Quantum free energy of a cubic–quartic well at T = 2

With ħ and Boltzmann's constant 1, H = p²/2 + V on the whole line, and V = (1/4)x⁴ − (3/2)x³ + (5/2)x². Bound F = −T ln Z, where Z = tr e^(−H/T).

Bounds are rounded outwards (lower ones down, upper ones up), and the gaps between them come from the printed numbers, unless stated otherwise.

Take a Gaussian state centred at 1 with variances 1 in x and 2 in p. By Wick, ⟨x⁴⟩ = 10, ⟨x³⟩ = 4 and ⟨x²⟩ = 2, so ⟨H⟩ = 1 + 5/2 − 6 + 5 = 5/2. The variances' product is (n + ½)² = 2, and that Bose occupation n gives the entropy S = (n + 1)ln(n + 1) − n ln n ≈ 1.3249. Any state has ⟨H⟩ − TS ≥ F (Gibbs–Bogoliubov), so F ≤ −0.1498.

Oscillator states |n⟩ of frequency 4/3 about 7/6 have ⟨H⟩ ≈ 0.210938n² + 0.346354n + 1.65717, whose lowest values are 1.657, 2.214, 3.194, 4.595, 6.418. By Peierls's inequality their Boltzmann factors sum to at most Z, so all those with n ≤ 39 together give F ≤ −0.2411.

From below, V = (1/2)x² − (3/4)x − 1/16 + P with P = (1/4)(x² − 3x − 1/2)² ≥ 0. Dropping P lowers every level, and leaves a harmonic well with floor −11/32 at 3/4 and ω² = 1. The floor plus T ln(2 sinh(ω/2T)), about −0.3438 − 1.3655, gives F ≥ −1.7093.

Golden–Thompson, tr e^(A+B) ≤ tr e^A e^B, puts F above its classical value: Z ≤ √(T/2π) ∫e^(−V/T). The first factor is 0.5642, and interval arithmetic puts the integral at most 2.3758, so F ≥ −0.5860. Keeping ω²(x − 1)²/2 with the kinetic energy, for ω = 1, Mehler's kernel gives Z ≤ √(ω/(2π sinh(ω/T))) ∫exp((κ(x − 1)² − V)/T) with κ = ω²/2 − Tω tanh(ω/2T) ≈ 0.01016. The first factor is 0.55265, and with κ unrounded the integral is at most 2.39342, so F ≥ −0.5594.

Jensen's inequality for paths about their centroid (Feynman–Hibbs) smears V with variance 1/(12T) = 1/24 into (1/4)x⁴ − (3/2)x³ + (41/16)x² − (3/16)x + 27/256. The same formula then bounds Z from below, with an integral of at least 2.289, so F ≤ −0.5115. Binding paths to their centroid with frequency ω = 2 (Feynman–Kleinert) cuts the variance to v = (T/ω²)(u coth u − 1) ≈ 0.0409884, where u = ω/2T, and adds T ln(sinh u/u) − ω²v/2 ≈ 0.000673. The potential is then about 0.25x⁴ − 1.5x³ + 2.561x² − 0.1844x + 0.1044. Unrounded, it gives an integral of at least 2.2896, so F ≤ −0.5120.

Another split, picked for its gap in a larger basis, is V = (13/4)x² − 9x − 9 + P with P = (1/4)(x² − 3x − 6)². Now keep P, and let Π project on the harmonic well's lowest states. The levels of ΠHΠ bound F from above. Replacing P by the smaller PΠ(ΠPΠ)⁻¹ΠP (Bazley–Fox) bounds it from below, and changes only finitely many harmonic levels, so the rest sum exactly. Gaps are relative to the estimated mean energy above V's minimum, Δ ≈ 2.34.
states | F ≥ | F ≤ | gap/Δ | time
2 | −9.569 | 1.264 | 463% | <0.01 s
4 | −4.845 | 0.263 | 218% | <0.01 s
6 | −1.550 | −0.239 | 56% | <0.01 s
8 | −0.624 | −0.445 | 7.6% | <0.01 s
12 | −0.5135 | −0.5117 | 0.077% | <0.01 s
16 | −0.512943 | −0.512893 | 0.0021% | <0.01 s
24 | −0.5129326 | −0.5129325 | 4.3×10⁻⁶% | <0.01 s
With 12 states the first levels lie in [1.0139, 1.0140], [2.3438, 2.3440], [3.2428, 3.2432], [4.5740, 4.5748], [6.089, 6.091]. With the first split, 12 states would leave an unrounded gap of 0.91% of Δ. That split's harmonic bound beats the first row's lower bound.

These are the bounds on F over a range of temperatures, with each simple method's parameters chosen anew.
T | harmonic: F ≥ | classical: F ≥ | Mehler: F ≥ | 24 states | Gaussian: F ≤ | Peierls: F ≤ | Hibbs: F ≤ | Kleinert: F ≤
8 | −15.681 | −12.824 | −12.808 | [−12.801, −12.785] | −12.057 | −12.373 | −12.793 | −12.793
4 | −5.719 | −3.989 | −3.967 | [−3.944, −3.943] | −3.452 | −3.635 | −3.943 | −3.943
2 | −1.710 | −0.586 | −0.560 | [−0.513, −0.512] | −0.149 | −0.241 | −0.511 | −0.512
1 | −0.223 | 0.534 | 0.578 | [0.671, 0.672] | 0.880 | 0.878 | 0.680 | 0.676
1/2 | 0.245 | 0.697 | 0.793 | [0.974, 0.975] | 1.038 | 1.038 | 1.016 | 0.989